A particle in a polyiamond of 33 triangles

·· ·· ▲A ▼B ▲C ▼D ▲E ▼F ▲G ·· ··
▼H ▲I ▼J ▲K ▼L ▲M ▼N ▲O ▼P ▲Q ··
▲R ▼S ▲T ▼U ▲V ▼W ▲X ▼Y ▲Z ▼a ▲b
▼c ▲d ▼e ·· ▼f ·· ▼g ·· ·· ·· ··

These equilateral triangles of side 1 are joined along their common edges. Bound the lowest eigenvalue λ₁ of the continuum −∇² with hard walls. How fast do the bounds converge?

Bounds are rounded outwards (lower ones down, upper ones up), and the tabulated levels μ are rounded down. Gaps and errors come from the printed numbers.

The area is 33√3/4, so Faber–Krahn gives λ₁ ≥ 1.271. Along the three lattice directions, chord lengths ℓ are at most (6, 4, 4) in W; (5, 4, 4) in L and M; (4, 4, 4) in B and C. Each chord costs at least π²/ℓ², |∇ψ|² is 2/3 of the three squared derivatives' sum, and no triangle, listed or not, has a smaller Σ1/ℓ² than the first, so λ₁ ≥ (2π²/3)(1/36 + 1/16 + 1/16) ≥ 1.005.

Crouzeix–Raviart functions are linear on each triangle and match only at edge midpoints. Their lowest level μ obeys μu = 16u − 4s, where s sums u over the other edges of an edge's two triangles. By Collatz–Wielandt, the largest s/u for any positive u on the 40 inner edges bounds μ from below:

edge | u | s | s/u ≤
AB | 21 | 39 + 37 = 76 | 3.620
AJ | 39 | 21 + 49 + 71 = 141 | 3.616
BC | 37 | 21 + 41 + 72 = 134 | 3.622
CD | 41 | 37 + 72 + 39 = 148 | 3.610
CL | 72 | 37 + 41 + 88 + 94 = 260 | 3.612
DE | 39 | 41 + 34 + 65 = 140 | 3.590
EF | 34 | 39 + 65 + 17 = 121 | 3.559
EN | 65 | 39 + 34 + 89 + 73 = 235 | 3.616
FG | 17 | 34 + 26 = 60 | 3.530
GP | 26 | 17 + 51 + 26 = 94 | 3.616
HI | 25 | 49 + 41 = 90 | 3.600
IJ | 49 | 39 + 25 + 41 + 71 = 176 | 3.592
IS | 41 | 25 + 49 + 27 + 46 = 147 | 3.586
JK | 71 | 39 + 49 + 88 + 82 = 258 | 3.634
KL | 88 | 72 + 71 + 82 + 94 = 319 | 3.625
KU | 82 | 71 + 88 + 65 + 73 = 297 | 3.622
LM | 94 | 72 + 88 + 89 + 91 = 340 | 3.618
MN | 89 | 65 + 94 + 91 + 73 = 323 | 3.630
MW | 91 | 94 + 89 + 76 + 71 = 330 | 3.627
NO | 73 | 65 + 89 + 51 + 60 = 265 | 3.631
OP | 51 | 26 + 73 + 60 + 26 = 185 | 3.628
OY | 60 | 73 + 51 + 56 + 37 = 217 | 3.617
PQ | 26 | 26 + 51 + 15 = 92 | 3.539
Qa | 15 | 26 + 17 + 9 = 52 | 3.467
RS | 27 | 41 + 10 + 46 = 97 | 3.593
Rc | 10 | 27 + 7 = 34 | 3.400
ST | 46 | 41 + 27 + 65 + 34 = 167 | 3.631
TU | 65 | 82 + 46 + 34 + 73 = 235 | 3.616
Te | 34 | 46 + 65 + 12 = 123 | 3.618
UV | 73 | 82 + 65 + 76 + 41 = 264 | 3.617
VW | 76 | 91 + 73 + 41 + 71 = 276 | 3.632
Vf | 41 | 73 + 76 = 149 | 3.635
WX | 71 | 91 + 76 + 56 + 35 = 258 | 3.634
XY | 56 | 60 + 71 + 35 + 37 = 203 | 3.625
Xg | 35 | 71 + 56 = 127 | 3.629
YZ | 37 | 60 + 56 + 17 = 133 | 3.595
Za | 17 | 15 + 37 + 9 = 61 | 3.589
ab | 9 | 15 + 17 = 32 | 3.556
cd | 7 | 10 + 12 = 22 | 3.143
de | 12 | 34 + 7 = 41 | 3.417

So μ ≥ 16 − 4×149/41 = 60/41, from Vf. Liu's bound 1/λ₁ ≤ 1/μ + (0.1893h)² allows for what such functions miss on triangles of side h. With h = 1 it gives λ₁ ≥ 1.390. From above, take a continuous piecewise linear ψ with these values on the lattice with h = 1/2, where dots lie on the wall:

             ·   ·   ·   ·   ·   ·   ·
           ·   5   8   9   9   7   5   ·
 ·   ·   ·   7  12  15  16  15  11   6   ·
   ·   2   7  13  17  19  19  16  11   5   ·
     ·   6  10  14  17  17  16  12   8   3   ·
   ·   3   6   8  10  11  11   9   6   4   1   ·
 ·   1   3   4   ·   4   ·   4   ·   ·   ·   ·   ·
   ·   1   2   ·   ·   ·   ·   ·
     ·   ·   ·       ·       ·

With Σψ² = 5047 and Σψψ′ = 13398 over neighbouring pairs, λ₁ ≤ 32(15141 − 13398)/(15141 + 13398) ≤ 1.955. On finer meshes, the same two methods give:

h | edges | μ | lower | upper | gap/upper | time
1/2 | 179 | 1.69662 | 1.6712 | 1.9419 | 14% | 10 ms
1/4 | 754 | 1.760497 | 1.75358 | 1.85080 | 5.3% | 20 ms
1/8 | 3092 | 1.78498 | 1.78319 | 1.81998 | 2.0% | 50 ms
1/16 | 12520 | 1.794682 | 1.79423 | 1.80873 | 0.80% | 0.7 s (also bounding λ₂ to λ₅)

Given λ₂ ≥ 3.19 from the last mesh, Lehmann–Goerisch with 2589 quartic functions narrows this to 1.801401 ≤ λ₁ ≤ 1.801475.

Against λ₁ ≈ 1.80144, halving h divides the lower bound's error by 2.72, 2.62 and 2.53 in turn, and the upper bound's by 2.85, 2.66 and 2.54. The widest corners are 300°, where ψ grows as r^(3/5), so the factor should tend to 2^(6/5) = 2.30 rather than 4.